Weighted clusters for a compass-type model on the Shastry–Sutherland lattice, K = (−1, −1)

Spins 1/2 with Pauli matrices σ = (X, Y, Z) sit on the infinite Shastry–Sutherland lattice (a square lattice with orthogonal diagonal dimers, equivalent to the tiling 3².4.3.4). Its 2D cell has four sites (A1 to A4), and A2(−1,0) is A2 shifted by (−1,0) cells. Each cell's ten bonds form two symmetry classes:
class 1, K₁ = −1: x-bonds A1–A2, A1–A3, A2–A4, A3–A4; y-bonds A1–A2(−1,0), A1–A3(0,1), A2–A4(0,1), A3–A4(−1,0) (making a connected net)
class 2, K₂ = −1: x-bond A1–A4(−1,1); y-bond A2–A3 (making dimers)
H = Σ K σᵞᵢσᵞⱼ counts each bond once. Here γ is the bond's own axis. Bound the ground-state energy per site, e.

Bounds are rounded outwards (lower ones down, upper ones up). Gaps and percentages come from the printed numbers.

Let k₁, k₂ be the means of ⟨σᵞσᵞ⟩ over each class. Then e = −2k₁ − 0.5 k₂. A symmetry that permutes the bonds' axes permutes X, Y and Z with them, by a rotation that includes time reversal if the permutation is odd. A site's half of its bonds splits by axis into anticommuting sums, with norms (1.5, 1) at A1. Their squares add, so e ≥ −√(1.5² + 1²) ≥ −1.8028.

Any state bounds e from above. These repeat a unit along the given cell vectors, perhaps with commuting or disjoint gates on top, so that interval arithmetic can evaluate them on the infinite lattice.
optimized unit | repeated by | e ≤
four unentangled spins | (1,0) (0,1) | −1.2807
four spins with 10 commuting gates exp(−iθSᶻSᶻ), one a bond, in local axes | (1,0) (0,1) | −1.3811
one 16-site cluster | (2,−2) (1,1) | −1.3805
one 16-site cluster joined by four 4-site gates | (2,−2) (1,1) | −1.3960

For Anderson's cluster bound, spread one cell's total couplings, −8 for k₁ and −2 for k₂, over the matching terms in a cluster, to make an operator W. Averaged over its symmetry copies, ⟨W⟩ = 4e in the ground state, so e ≥ λ/4 for its lowest eigenvalue λ. The weights can be tuned, and other terms added with weights that cancel over equivalent places, since neither changes that average. These are six of 49 clusters tried with tuned weights, each the best trade-off of bound and simplicity in its size range, except II, picked as a weaker contrast:
I, a class-1 square with one of its eight neighbours: A1, A2, A4(0,1), A3(0,1), A1(1,0)
II, a class-2 bond with two of its six neighbours and two further sites: A1, A4(−1,1), A2(−1,0), A3(0,1), A2(0,1), A3(−1,0)
III, a class-1 bond with five of its seven neighbours: A1, A2, A3, A4(0,1), A3(0,1), A4, A1(1,0)
IV, a class-1 bond with six of its seven neighbours and one further site: A1, A2, A3, A4(0,1), A3(0,1), A4(−1,1), A1(1,0), A2(−1,0), A4(−1,0)
V, a class-1 bond with its seven neighbours and two further sites: A1, A2, A3, A4(0,1), A3(0,1), A4, A4(−1,1), A1(1,0), A2(−1,0), A4(−1,0), A3(1,0)
VI, a class-2 bond with its six neighbours and six further sites: A1, A4(−1,1), A2(−1,0), A3(0,1), A2(0,1), A3(−1,0), A2, A3, A2(−1,1), A3(−1,1), A1(−1,0), A1(0,1), A4(−1,0), A4(0,1)

The table has certified lower bounds on e, with the number of free weights in brackets. The gap is from a row's best bound to the best trial state's energy, relative to that energy's magnitude, 1.3960.
cluster | sites | bonds by class | equal weights | tuned weights | added pair terms | added four-site terms | gap | seconds
I | 5 | 5+1 | −1.6027 | −1.5938 (4) | −1.5938 (15) | −1.5849 (27) | 14% | 0.1
II | 6 | 4+3 | −2.3403 | −2.0616 (1) | −1.6166 (3) | none free | 16% | 0.5
III | 7 | 8+2 | −1.6617 | −1.5454 (8) | −1.5411 (42) | not run | 10% | 0.5
IV | 9 | 11+3 | −1.6090 | −1.5130 (12) | −1.5050 (75) | not run | 7.8% | 8
V | 11 | 15+3 | −1.5190 | −1.4837 (16) | −1.4767 (123) | not run | 5.8% | 26
VI | 14 | 20+5 | −1.5296 | −1.4733 (6) | −1.4618 (42) | not run | 4.7% | 56
On VI, tuned weights close 42% of the gap from −1.5296 and added pair terms 8.6%. The 5 sites of I beat the 6 of II by 0.0317.

Number the sites of V from 1 to 11. Each row's terms share its weight evenly.
for | terms | equal weight | mean in a ground state of that W | tuned weight
k₁ | 1–2 | −8/15 | 0.579 | −1.18
k₁ | 1–3 | −8/15 | 0.587 | −0.76
k₁ | 1–5 | −8/15 | 0.594 | −0.82
k₁ | 1–9 | −8/15 | 0.600 | −0.76
k₁ | 2–4 | −8/15 | 0.442 | −0.73
k₁ | 2–6 | −8/15 | 0.658 | −0.66
k₁ | 2–8 | −8/15 | 0.422 | −0.61
k₁ | 3–6 | −8/15 | 0.652 | −0.31
k₁ | 3–10 | −8/15 | 0.564 | −0.4
k₁ | 4–5 | −8/15 | 0.603 | −0.52
k₁ | 5–7 | −8/15 | 0.708 | −0.2
k₁ | 6–11 | −8/15 | 0.518 | −0.31
k₁ | 7–9 | −8/15 | 0.714 | −0.14
k₁ | 8–11 | −8/15 | 0.760 | −0.25
k₁ | 9–10 | −8/15 | 0.582 | −0.35
k₂ | 1–7 | −2/3 | 0.543 | −0.64
k₂ | 2–3 | −2/3 | 0.561 | −1.03
k₂ | 4–8 | −2/3 | 0.824 | −0.33
Equal weights let k₁ be 0.422 on 2–8 but 0.760 on the equivalent 8–11. Tuning gives these two terms the weights −0.61 and −0.25, and both means become 0.585 in a mixture of the tuned W's lowest states. With these rounded weights, interval Cholesky factorization proves W ≥ −5.9349, so e ≥ −1.4838. The table's −1.4837 comes from a separate certificate, with the weights tuned to seven decimals.

The best lower bound is the table's entry for VI with added pair terms, whose certificate isn't printed. So −1.4618 ≤ e ≤ −1.3960, which is 0.1153 to 0.1811 below the unentangled state's −1.2807. Diagonalizing 16 sites with periods (2,0) (0,2) gives an uncertified −1.4328.
uncertified mean | optimum of cluster VI | best trial state | difference × coefficient in e
k₁ | 0.5761 | 0.5532 | 0.0458
k₂ | 0.6192 | 0.5793 | 0.0200
The last column adds up to 0.0658, which is cluster VI's gap.

Retuning cluster V, without added terms, at other values of K₂ gives these bounds, beside its uncertified means:
K₂ | e ≥ | k₁ | k₂
−1.75 | −1.7355 | 0.56 | 0.71
−1.5 | −1.6485 | 0.57 | 0.69
−1.25 | −1.5644 | 0.58 | 0.66
−0.75 | −1.4073 | 0.59 | 0.59
−0.5 | −1.3362 | 0.60 | 0.54
0 | −1.2230 | 0.61 | −0.0001
Used as a trial state at another K₂, the original ground state has energy e + (0.5 k₂)(K₂ + 1), which can't be below that row's bound. Since e ≤ −1.3960, K₂ = 0 gives k₂ ≥ (−1.2230 + 1.3960)/0.5 ≥ 0.346 and K₂ = −1.75 gives k₂ ≤ (−1.7355 + 1.3960)/(−0.375) ≤ 0.906.